Lower bounds from spin-reflection positivity for an eight-site piece of the square lattice in the extended Hubbard model

The sites, with one orbital each, lie on a square grid:

     1       2
 3   4   5   6   7
         8

The seven nearest-neighbour bonds are 3–4–5–6–7, 1–4, 2–6 and 5–8. The Hamiltonian is H = −t Σ hᵢⱼ + U Σ nᵢ↑nᵢ↓ + V Σ (nᵢ − 1)(nⱼ − 1), where hᵢⱼ = Σσ (c†ᵢσ cⱼσ + h.c.) hops along a bond. Here t = 1, U = 3 and V = 0.5 on the bonds, so energies are in units of t.

E(M) is the lowest energy of this finite lattice model with eight electrons and Sᶻ = M, that is, with total spin at least M. We certify these energies and the spin gap.

Bounds are rounded outwards (lower ones down, upper ones up), unless marked ≈. Differences and percentages come from the printed numbers.

Sites 1, 2, 3, 5 and 7 form one sublattice, against three in the other, and we start from half the difference, M = 1. Exchange particles and holes for the down spins, with a sign on one sublattice. A state becomes a 56×56 matrix W, indexed by the occupations a of five up electrons and b of five down holes. H acts as L(W) = TW + WT + D∘W, where T is the spinless hopping, ∘ multiplies entries, and D(a, b) = ½Σᵢⱼ Vᵢⱼ(aᵢ − bᵢ)(aⱼ − bⱼ) with Vᵢᵢ = 3. Moving one electron from site 1 to 4 costs D = 3 − 0.5 = 2.5. The matrix V has no eigenvalue below 1.93, so the cross term −a·Vb is minus a Gram matrix.

Replacing a Hermitian W by |W| can't raise that term and changes no other, so some lowest state has W₀ ⪰ 0 (Lieb). If W ≻ 0 and L(W) ⪰ eW, then E(1) tr(W₀W) = tr(W₀L(W)) ≥ e tr(W₀W). This matrix form of Barta's bound needs only 56×56 factorizations for 3,136 amplitudes. The one-electron levels are ±2.136, ±1.414, ±0.662 and 0 (twice). W = 1 has L(W) = 2T, so the lowest five give e ≈ 2×(−4.212) = −8.424. The best determinant found gives −4.48967 and a converged Lanczos vector −5.00078. Errors below are measured from the latter, as shares of the correlation energy between the two, 0.51111.

The matrix exp(−βT) is a projected spin-density-wave state, and multiplying its entries by exp(−gD), a Jastrow factor, keeps it positive. With tr W² = 1 and δ = 10⁻⁷ added to the diagonal, the largest e and the Rayleigh quotient bracket E(1) (a dash is below −100):

β | g = 0 | g = 0.05 | g = 0.1 | g = 0.2 | g = 0.3
0.3 | [−6.3, −3.2] | [−6.5, −3.0] | [−6.7, −2.8] | [−7.0, −2.3] | [−7.2, −1.8]
0.5 | [−5.87, −4.17] | [−5.76, −4.02] | [−5.93, −3.8] | [−6.3, −3.3] | [−6.7, −2.8]
0.7 | [−19, −4.46] | [−6.9, −4.45] | [−5.53, −4.36] | [−5.88, −3.9] | [−6.3, −3.4]
1.5 | [–, −4.32] | [−30, −4.58] | [−12.2, −4.75] | [−5.46, −4.80] | [−5.64, −4.52]
3 | [–, −4.00] | [−45, −4.36] | [−19, −4.64] | [−8.9, −4.88] | [−6.3, −4.76]
10 | [–, −3.8] | [−56, −4.25] | [−35, −4.54] | [−22, −4.84] | [−18, −4.75]

The best lower bound here, at β = 1.5 and g = 0.2, errs by 90%, and the best upper bound, at β = 3 and g = 0.2, by 24%. The latter state's own lower bound is worse than that of W = 1. Lanczos vectors grown from W = 1 needn't be positive, so δ is tuned for their lower bounds.

steps | least eigenvalue of W | δ | E(1) ≥ | error | E(1) ≤ | error
4 | −0.03 | 0.1 | −5.75 | 147% | −4.426 | 112%
8 | −0.009 | 0.1 | −5.74 | 145% | −4.929 | 14%
12 | −0.002 | 0.03 | −5.87 | 170% | −4.9976 | 0.62%
16 | 2×10⁻⁴ | 0.001 | −5.19 | 37% | −5.00064 | 0.027%

After 49 Lanczos steps, W's eigenvalues begin 0.892, 0.239, 0.206, 0.206 and 0.138. With δ = 10⁻⁷ it proves −5.00080 ≤ E(1) ≤ −5.00078, in 0.01 s. Other sectors go the same way.

M | size of W | free electrons | E(M) ≥ | E(M) ≤ | E(M) − E(M − 1)
0 | 70 | −8.424 | −5.0008 | −5.0007 | –
1 | 56 | −8.424 | −5.0008 | −5.0007 | [−0.0001, 0.0001]
2 | 28 | −7.100 | −4.2903 | −4.2902 | [0.7104, 0.7106]
3 | 8 | −4.272 | −2.5495 | −2.5494 | [1.7407, 1.7409]
4 | 1 | 0.000 | 0.0000 | 0.0000 | [2.5494, 2.5495]

So E(1) belongs to a triplet, no state lies more than 0.0001 below it, and the lowest state of higher spin is 0.7104 to 0.7106 above it, against 1.324 for free electrons.